Weighted clusters for the spin-1/2 XXZ model on the tetragonal lattice, J = (1, 0.5), Δ = 0.5

Spins 1/2 sit on the infinite tetragonal lattice (square layers in a simple stack). Its 3D cell has one site (A), and A(1,0,0) is A shifted by (1,0,0) cells. Each cell's three bonds form two symmetry classes:
class 1, J₁ = 1: A–A(1,0,0), A–A(0,1,0) (in a layer, making sheets)
class 2, J₂ = 0.5: A–A(0,0,1) (between layers, making chains)
H = Σ J (SˣᵢSˣⱼ + SʸᵢSʸⱼ + Δ SᶻᵢSᶻⱼ) counts each bond once, with Δ = 0.5 and ħ = 1. Bound the ground-state energy per site, e.

Bounds are rounded outwards (lower ones down, upper ones up). Unless stated otherwise, gaps and percentages come from the printed numbers.

Let t₁, t₂ be the means of ⟨SˣSˣ + SʸSʸ⟩ over each class and z₁, z₂ those of ⟨SᶻSᶻ⟩ over each class. Then e = 2t₁ + 0.5 t₂ + z₁ + 0.25 z₂. One bond splits by its total Sᶻ, with levels −0.625, 0.375, 0.125 in class 1; −0.3125, 0.1875, 0.0625 in class 2. Term by term, e ≥ −2 × 0.625 − 0.3125 = −1.5625.

Any state bounds e from above. These repeat a unit along the given cell vectors, perhaps with commuting or disjoint gates on top, so that interval arithmetic can evaluate them on the infinite lattice.
optimized unit | repeated by | e ≤
two unentangled spins | (1,1,0) (1,0,1) (0,1,1) | −0.625 + 10⁻⁶
two spins with 6 commuting gates exp(−iθSᶻSᶻ), one a bond, in local axes | (1,1,0) (1,0,1) (0,1,1) | −0.6978
one 16-site cluster | (2,−1,−1) (1,2,1) (0,2,−2) | −0.6758
one 14-site cluster joined by three 4-site gates | (2,−1,1) (1,2,−1) (1,−1,−2) | −0.6935

For Anderson's cluster bound, spread one cell's total couplings, 2 for t₁, 0.5 for t₂, 1 for z₁ and 0.25 for z₂, over the matching terms in a cluster, to make an operator W. Averaged over its symmetry copies, ⟨W⟩ = e in the ground state, so e ≥ λ for its lowest eigenvalue λ. The weights can be tuned, and other terms added with weights that cancel over equivalent places, since neither changes that average. These are six of 43 clusters tried with tuned weights, each the best trade-off of bound and simplicity in its size range, except V, picked as a weaker contrast:
I, A with four of its six neighbours: A, A(0,0,1), A(0,0,−1), A(0,1,0), A(0,−1,0)
II, A with its six neighbours: A, A(0,0,1), A(0,0,−1), A(1,0,0), A(−1,0,0), A(0,1,0), A(0,−1,0)
III, A with its six neighbours and two further sites: A, A(−1,0,0), A(0,0,1), A(0,0,−1), A(1,0,0), A(0,1,0), A(0,−1,0), A(−1,1,0), A(−1,−1,0)
IV, a class-2 bond with its ten neighbours: A, A(0,0,1), A(0,0,−1), A(0,0,2), A(1,0,0), A(−1,0,0), A(0,1,0), A(0,−1,0), A(1,0,1), A(−1,0,1), A(0,1,1), A(0,−1,1)
V, a class-1 square with eight of its 16 neighbours: A, A(1,0,0), A(1,1,0), A(0,1,0), A(0,0,1), A(0,0,−1), A(1,0,1), A(1,0,−1), A(0,1,1), A(0,1,−1), A(1,1,1), A(1,1,−1)
VI, a class-2 bond with its ten neighbours and two further sites: A, A(0,0,1), A(−1,0,0), A(−1,0,1), A(1,0,0), A(1,0,1), A(0,1,0), A(0,−1,0), A(0,1,1), A(0,−1,1), A(0,0,−1), A(0,0,2), A(−1,1,0), A(−1,−1,0)

The table has certified lower bounds on e, with the number of free weights in brackets. The gap is from a row's best bound to the best trial state's energy, relative to that energy's magnitude, 0.6978.
cluster | sites | bonds by class | equal weights | tuned weights | added pair terms | added four-site terms | gap | seconds
I | 5 | 2+2 | −0.9295 | none free | none free | none free | 33% | <0.1
II | 7 | 4+2 | −0.7870 | none free | none free | none free | 13% | 0.1
III | 9 | 8+2 | −0.8293 | −0.7725 (8) | −0.7644 (22) | not run | 9.5% | 0.8
IV | 12 | 8+7 | −0.7928 | −0.7593 (4) | −0.7566 (6) | −0.7560 (35) | 8.3% | 3
V | 12 | 12+8 | −0.8819 | −0.8744 (2) | −0.8742 (4) | −0.8741 (49) | 25% | 4
VI | 14 | 12+7 | −0.8011 | −0.7524 (24) | −0.7400 (96)* | not run | 6.0% | 57
A * marks a search that stopped early. On VI, tuned weights close 47% of the gap from −0.8011 and added pair terms 12%. The 9 sites of III beat the 12 of V by 0.1097.

Number the sites of IV from 1 to 12. Each row's terms share its weight evenly.
for | terms | equal weight | mean in a ground state of that W | tuned weight
t₁ | 1–5, 1–6, 1–7, 1–8, 2–9, 2–10, 2–11, 2–12 | 2 | −0.291 | 2
t₂ | 1–2 | 1/14 | −0.180 | 0.67
t₂ | 1–3, 2–4 | 1/7 | −0.226 | 0.09
t₂ | 5–9, 6–10, 7–11, 8–12 | 2/7 | −0.298 | −0.26
z₁ | 1–5, 1–6, 1–7, 1–8, 2–9, 2–10, 2–11, 2–12 | 1 | −0.069 | 1
z₂ | 1–2 | 1/28 | −0.014 | −0.29
z₂ | 1–3, 2–4 | 1/14 | −0.012 | 0.27
z₂ | 5–9, 6–10, 7–11, 8–12 | 1/7 | −0.071 | 0.27
Equal weights let t₂ be −0.298 on 5–9 but −0.180 on the equivalent 1–2. Tuning gives these two terms the weights −0.065 and 0.67, and both means become −0.224 in a mixture of the tuned W's lowest states. For total Sᶻ = 0, 1, 2, 3, 4, W's lowest levels are −0.7593, −0.7562, −0.7435, −0.7063, −0.6404, and no other sector goes below the least of them. With these rounded weights, interval Cholesky factorization proves W ≥ −0.7594, so e ≥ −0.7594. The table's −0.7593 comes from a separate certificate, with the weights tuned to seven decimals.

That optimum still tells apart operators that the lattice makes equivalent. Added terms equalize the sets (a) and (b) in turn.
set | added terms | mean just before its turn | weight
(a) | SˣSˣ + SʸSʸ on 1–9, 1–10, 1–11, 1–12, 2–5, 2–6, 2–7, 2–8 | 0.210 | −0.3
(a) | SˣSˣ + SʸSʸ on 3–5, 3–6, 3–7, 3–8, 4–9, 4–10, 4–11, 4–12 | 0.227 | 0.3
(b) | Sᶻ₁Sᶻ₉, Sᶻ₁Sᶻ₁₁, Sᶻ₂Sᶻ₅, Sᶻ₂Sᶻ₇, Sᶻ₂Sᶻ₆, Sᶻ₂Sᶻ₈, Sᶻ₁Sᶻ₁₀, Sᶻ₁Sᶻ₁₂ | −0.002 | −0.07
(b) | Sᶻ₃Sᶻ₅, Sᶻ₃Sᶻ₇, Sᶻ₄Sᶻ₉, Sᶻ₄Sᶻ₁₁, Sᶻ₃Sᶻ₆, Sᶻ₃Sᶻ₈, Sᶻ₄Sᶻ₁₀, Sᶻ₄Sᶻ₁₂ | 0.003 | 0.07
The eight earlier weights are now 2, 0.36, 0.42, −0.28, 1, 0.01, −0.05, 0.29. With this rounding, W ≥ −0.7566, so e ≥ −0.7566, a gain of 0.0028. With unrounded weights, the two steps bring 91% and 9% of the gain.

The best lower bound is the table's entry for VI with added pair terms, whose certificate isn't printed. So −0.7400 ≤ e ≤ −0.6978, which is 0.0728 to 0.1150 below the unentangled state's −0.625. Quantum Monte Carlo on 1000 sites at temperature 1/40 gives an uncertified −0.7057 ± 0.0002, 81% of the way from the lower bound to the upper.
uncertified mean | optimum of cluster VI | best trial state | difference × coefficient in e
t₁ | −0.2807 | −0.2666 | 0.0282
t₂ | −0.2342 | −0.2383 | −0.0021
z₁ | −0.0542 | −0.0409 | 0.0133
z₂ | −0.0269 | −0.0180 | 0.0022
The last column adds up to 0.0416, which differs from cluster VI's gap of 0.0422 as its optimum's means are only approximate.

Retuning cluster IV, without added terms, at other values of Δ gives these bounds, beside its uncertified means:
Δ | e ≥ | t₁ | t₂ | z₁ | z₂
−0.1 | −0.6970 | −0.29 | −0.24 | −0.04 | −0.02
0.1 | −0.7165 | −0.29 | −0.24 | −0.05 | −0.02
0.3 | −0.7371 | −0.29 | −0.23 | −0.05 | −0.02
0.7 | −0.7842 | −0.29 | −0.21 | −0.06 | −0.03
0.9 | −0.8219 | −0.25 | −0.20 | −0.10 | −0.07
1.3 | −0.9579 | −0.16 | −0.10 | −0.18 | −0.16
Used as a trial state at another Δ, the original ground state has energy e + (2z₁ + 0.5 z₂)(Δ − 0.5), which can't be below that row's bound. Since e ≤ −0.6978, Δ = 0.9 gives 2z₁ + 0.5 z₂ ≥ (−0.8219 + 0.6978)/0.4 ≥ −0.311 and Δ = −0.1 gives 2z₁ + 0.5 z₂ ≤ (−0.6970 + 0.6978)/(−0.6) ≤ −0.001.